Anticommuting sets for a compass model in a field on an infinite decorated chain of three sites per cell

Each site has a spin ½ with Pauli matrices X, Y, Z, and a string is a product of these. H is the sum of h over all shifts of the site numbers by multiples of 3. Enclose the ground-state energy per cell, e₀, for
  (a) h = −3Y₁Y₂ − 3Z₁Z₃ − 3Z₂Z₅ − 3X₃X₅ − X₁ − X₂ − X₃
  (b) h = −2Y₁Y₂ − 2X₁X₃ − 2X₂X₅ − 2Z₃Z₅ − Z₁ − Z₂ − Z₃
  (c) h = −2X₁X₂ − 2Y₁Y₃ − Y₂Y₅ − 2Z₃Z₅ − Y₁ − Y₂ − Y₃

Bounds are rounded outwards (lower ones down, upper ones up). Percentages come from the rounded numbers as printed.

(a) Giving each term its own lowest eigenvalue, e₀ ≥ −15. After averaging the state over shifts, a string and its shifts have the same mean. These terms anticommute:
  Y₁Y₂ with Z₁Z₃, Z₂Z₅, X₁, X₂
  Z₁Z₃ with X₃X₅, X₁, X₃
  Z₂Z₅ with X₃X₅, X₂, Y₄Y₅, X₅
  X₃X₅ with Y₄Y₅, Z₅Z₈
A sum Σ aP of mutually anticommuting strings squares to Σ a², so it is at least −√(Σ a²). Splitting the terms into such groups,
  −X₃ − 3Z₁Z₃ ≥ −√(1 + 9) = −√10
  −3X₃X₅ − 3Z₂Z₅ − 3Y₄Y₅ ≥ −√(9 + 9 + 9) = −3√3
  −X₁ − X₂ ≥ −2 (term by term)
and e₀ ≥ −2 − 3√3 − √10 ≥ −10.3585.

Putting a = ⟨P⟩ gives Σ⟨P⟩² ≤ 1 on any such set. These inequalities can be added with weights, even where the sets overlap. The weighted sets
  3 × {Y₁Y₂, Z₁Z₃, X₁}
  2 × {Z₁Z₃, X₃}
  1 × {Z₁Z₃, X₃X₅}
  2 × {Y₁Y₂, Z₂Z₅, X₂}
  5 × {Z₂Z₅, X₃X₅, Y₄Y₅}
add up to 10⟨Y₁Y₂⟩² + 6⟨Z₁Z₃⟩² + 7⟨Z₂Z₅⟩² + 6⟨X₃X₅⟩² + 3⟨X₁⟩² + 2⟨X₂⟩² + 2⟨X₃⟩² ≤ 13. By Cauchy–Schwarz, with each squared coupling divided by its coefficient in that sum,
  ⟨h⟩² ≤ 13·(9/10 + 9/6 + 9/7 + 9/6 + 1/3 + 1/2 + 1/2) = 17797/210,
so e₀ ≥ −9.2059.

For an upper bound, take the state (unnormalized, with Z = 1 on ↑), repeated every three sites:
  6|↑↑↑⟩ + 3|↑↑↓⟩ + 3|↑↓↑⟩ + 2|↑↓↓⟩ + 3|↓↑↑⟩ + 6|↓↑↓⟩ + |↓↓↓⟩ on sites 1, 2 and 3, with ⟨X₁⟩ = ⟨Z₂⟩ = 19/26, ⟨X₂⟩ = ⟨Z₁Z₃⟩ = 15/26, ⟨X₃⟩ = 21/26, ⟨Y₁Y₂⟩ = 9/26
A term's mean is the product of its parts' means in the blocks. This gives ⟨h⟩ = −3·(9/26) − 3·(15/26) − 3·(19/26)·(19/26) − 3·(21/26)·(15/26) − 19/26 − 15/26 − 21/26 = −205/26 ≤ −7.8846.

Hence −9.2059 ≤ e₀ ≤ −7.8846, a gap of 17% of the trial energy's depth below the spectrum's mean (at 0). A ring of 12 sites gives −8.312 (uncertified).

(b) Term by term, e₀ ≥ −11. These terms anticommute:
  Y₁Y₂ with X₁X₃, X₂X₅, Z₁, Z₂
  X₁X₃ with Z₃Z₅, Z₁, Z₃
  X₂X₅ with Z₃Z₅, Z₂, Y₄Y₅, Z₅
  Z₃Z₅ with Y₄Y₅, X₅X₈
Grouping the terms,
  −2X₁X₃ − Z₃ ≥ −√(4 + 1) = −√5
  −2X₂X₅ − 2Z₃Z₅ − 2Y₄Y₅ ≥ −√(4 + 4 + 4) = −2√3
  −Z₁ − Z₂ ≥ −2 (term by term)
and e₀ ≥ −2 − 2√3 − √5 ≥ −7.7002.

The weighted sets
  6 × {Y₁Y₂, X₁X₃, Z₁}
  5 × {X₁X₃, Z₃}
  5 × {Y₁Y₂, X₂X₅, Z₂}
  1 × {X₁X₃, Z₃Z₅}
  9 × {X₂X₅, Z₃Z₅, Y₄Y₅}
add up to 20⟨Y₁Y₂⟩² + 12⟨X₁X₃⟩² + 14⟨X₂X₅⟩² + 10⟨Z₃Z₅⟩² + 6⟨Z₁⟩² + 5⟨Z₂⟩² + 5⟨Z₃⟩² ≤ 26. By Cauchy–Schwarz,
  ⟨h⟩² ≤ 26·(4/20 + 4/12 + 4/14 + 4/10 + 1/6 + 1/5 + 1/5) = 325/7,
so e₀ ≥ −5√91/7 ≥ −6.8139.

For an upper bound, take the state, repeated every three sites:
  4|↑↑↑⟩ + |↓↑↓⟩ − |↓↓↑⟩ on sites 1, 2 and 3, with ⟨Z₁⟩ = 7/9, ⟨X₂⟩ = 0, ⟨Z₂⟩ = ⟨Z₃⟩ = 8/9, ⟨X₁X₃⟩ = ⟨Y₁Y₂⟩ = 4/9
This gives ⟨h⟩ = −2·(4/9) − 2·(4/9) − 2·(8/9)·(8/9) − 7/9 − 8/9 − 8/9 = −479/81 ≤ −5.9135.

Hence −6.8139 ≤ e₀ ≤ −5.9135, a gap of 15% of the trial energy's depth below the spectrum's mean (at 0). A ring of 12 sites gives −6.296.

(c) Term by term, e₀ ≥ −10. These terms anticommute:
  X₁X₂ with Y₁Y₃, Y₂Y₅, Y₁, Y₂
  Y₁Y₃ with Z₃Z₅
  Y₂Y₅ with Z₃Z₅, X₄X₅
  Z₃Z₅ with Y₃, X₄X₅, Y₅Y₈, Y₅
Grouping the terms,
  −2X₄X₅ − 2Z₃Z₅ − Y₂Y₅ ≥ −√(4 + 4 + 1) = −3
  −Y₁ − Y₂ − Y₃ − 2Y₁Y₃ ≥ −5 (term by term)
and e₀ ≥ −8.

The weighted sets
  1 × {X₁X₂, Y₁}
  1 × {X₁X₂, Y₁Y₃}
  1 × {Y₁Y₃, Z₃Z₅}
  1 × {Z₃Z₅, Y₃}
  1 × {Z₃Z₅, X₄X₅, Y₅}
  1 × {Y₂Y₅, Z₃Z₅, X₄X₅}
add up to 4⟨X₁X₂⟩² + 2⟨Y₁Y₃⟩² + ⟨Y₂Y₅⟩² + 4⟨Z₃Z₅⟩² + ⟨Y₁⟩² + ⟨Y₂⟩² + ⟨Y₃⟩² ≤ 6. By Cauchy–Schwarz,
  ⟨h⟩² ≤ 6·(4/4 + 4/2 + 1 + 4/4 + 1 + 1 + 1) = 48,
so e₀ ≥ −4√3 ≥ −6.9283.

For an upper bound, start from the state with Y₁ = Y₂ = Y₃ = 1, repeated every three sites. With c = cos θ and s = sin θ, U = exp(iθG/2) has U†PU = cP + i·sPG if P anticommutes with G. Apply U, with all its repeats, in turn for
  G = X₁Z₂, c₁ = 24/25, s₁ = 7/25
  G = X₃Z₅, c₂ = 24/25, s₂ = −7/25
Only products of the fixed strings have nonzero means in the starting state, so ⟨X₁X₂⟩ = s₁c₂ = 168/625, ⟨Y₁Y₃⟩ = ⟨Y₂⟩ = c₁c₂ = 576/625, ⟨Y₂Y₅⟩ = c₁²c₂² = 331776/390625, ⟨Z₃Z₅⟩ = −s₂ = 7/25, ⟨Y₁⟩ = c₁ = 24/25, ⟨Y₃⟩ = c₂ = 24/25. This gives ⟨h⟩ = −2·(168/625) − 2·(576/625) − 331776/390625 − 2·(7/25) − 24/25 − 576/625 − 24/25 ≤ −6.6317.

Hence −6.9283 ≤ e₀ ≤ −6.6317, a gap of 4.5% of the trial energy's depth below the spectrum's mean (at 0). A ring of 12 sites gives −6.656.